Handy–Bessis bounds for the potential 0.25/r⁴ + r⁶ (three dimensions, ℓ = 2)

A particle in three dimensions has H = ½p² + V(r), with V = 0.25/r⁴ + r⁶ and ħ = m = 1. Its angular momentum is ℓ = 2. Bound the lowest level of this sector, E₀.

Bounds, including derived ones, are rounded outwards (lower ones down, upper ones up). Widths come from the printed numbers.

The reduced radial function u obeys −0.5u″ + Uu = Eu, with U = 0.25r⁻⁴ + 3r⁻² + r⁶, and vanishes at the origin faster than any power. The lowest state has no node, so μₜ = ∫rᵗu dr are the moments of a positive measure. For a test function h, (H − E)h = R with
  R = −0.5h″ + (r⁶ + 3r⁻² + 0.25r⁻⁴ − E)h.
At E = E₀, ∫Ru dr = 0. Taking h = rᵗ for any integer t gives
  μₜ₊₆ − Eμₜ − 0.5(t + 2)(t − 3)μₜ₋₂ + 0.25μₜ₋₄ = 0
With μ₀ = 1, in terms of E, μ₁, μ₋₁, μ₋₂, μ₋₃, μ₄, μ₋₄ and μ₅,
  μ₆ = E − 3μ₋₂ − 0.25μ₋₄
  μ₋₅ = 4Eμ₋₁ − 8μ₋₃ − 4μ₅
  μ₇ = Eμ₁ − 3μ₋₁ − 0.25μ₋₃
  μ₋₆ = 4Eμ₋₂ − 4μ₄

Their Hankel matrix must be positive, also when weighted by r. Where that fails, some h has R > 0, which the integral above forbids at E₀. At E = 6,
  h = 8000r² − 42500r + 78100 − 61200r⁻¹ + 25000r⁻² − 5500r⁻³ + 660r⁻⁴ − 40r⁻⁵ + r⁻⁶
  h″ = 16000 − 122400r⁻³ + 150000r⁻⁴ − 66000r⁻⁵ + 13200r⁻⁶ − 1200r⁻⁷ + 42r⁻⁸
  R = 8000r⁸ − 42500r⁷ + 78100r⁶ − 61200r⁵ + 25000r⁴ − 5500r³ − 47340r² + 254960r − 452599 + 239700r⁻¹ + 86300r⁻² − 100025r⁻³ + 15565r⁻⁴ + 1440r⁻⁵ + 1624r⁻⁶ − 895r⁻⁷ + 147r⁻⁸ − 10r⁻⁹ + 0.25r⁻¹⁰
R is positive for r > 0, with minimum 110 at r ≈ 1.10. As h > 0 too, the local energy E + R/h exceeds E, and E₀ > 6 (Barta).
The table has the best bounds found as more moments are used, each with an exactly checked h. Diagonalization guides the search for E. The interval's width is relative to the first excitation energy in this sector, E₁ − E₀ ≈ 9.36.

moments | matrix size | E₀ | width | seconds
r⁻⁶ to r⁴ | 6 | ≥ 0.8 | — | 0.02
r⁻⁷ to r⁵ | 7 | ≥ 4.0 | — | 0.02
r⁻⁸ to r⁶ | 8 | [4.7, 561.4] | 59 | 0.08
r⁻⁹ to r⁷ | 9 | [4.7, 319.9] | 34 | 0.08
r⁻¹¹ to r⁹ | 11 | [7.6, 15.5] | 0.84 | 0.08
r⁻¹³ to r¹¹ | 13 | [7.8, 8.67] | 0.093 | 0.1
r⁻¹⁵ to r¹³ | 15 | [8.399, 8.60] | 0.021 | 0.2
r⁻¹⁷ to r¹⁵ | 17 | [8.410, 8.449] | 0.0042 | 0.2
r⁻²¹ to r¹⁹ | 21 | [8.4396, 8.44108] | 1.6×10⁻⁴ | 0.4

With moments from r⁻¹³ to r¹¹: without the matrix weighted by r, only E₀ ≥ 4.8 is found.

Let E* be the lowest level for ℓ = 3. With test functions h,
  R = −0.5h″ + (r⁶ + 6r⁻² + 0.25r⁻⁴ − E)h
  μₜ₊₆ − Eμₜ − 0.5(t + 3)(t − 4)μₜ₋₂ + 0.25μₜ₋₄ = 0
  μ₆ = E − 6μ₋₂ − 0.25μ₋₄
  μ₋₅ = 4Eμ₋₁ − 20μ₋₃ − 4μ₅
  μ₇ = Eμ₁ − 6μ₋₁ − 0.25μ₋₃
Moments from r⁻²¹ to r¹⁹ put E* in [11.5457, 11.54800], and E* − E₀ in [3.10462, 3.10840].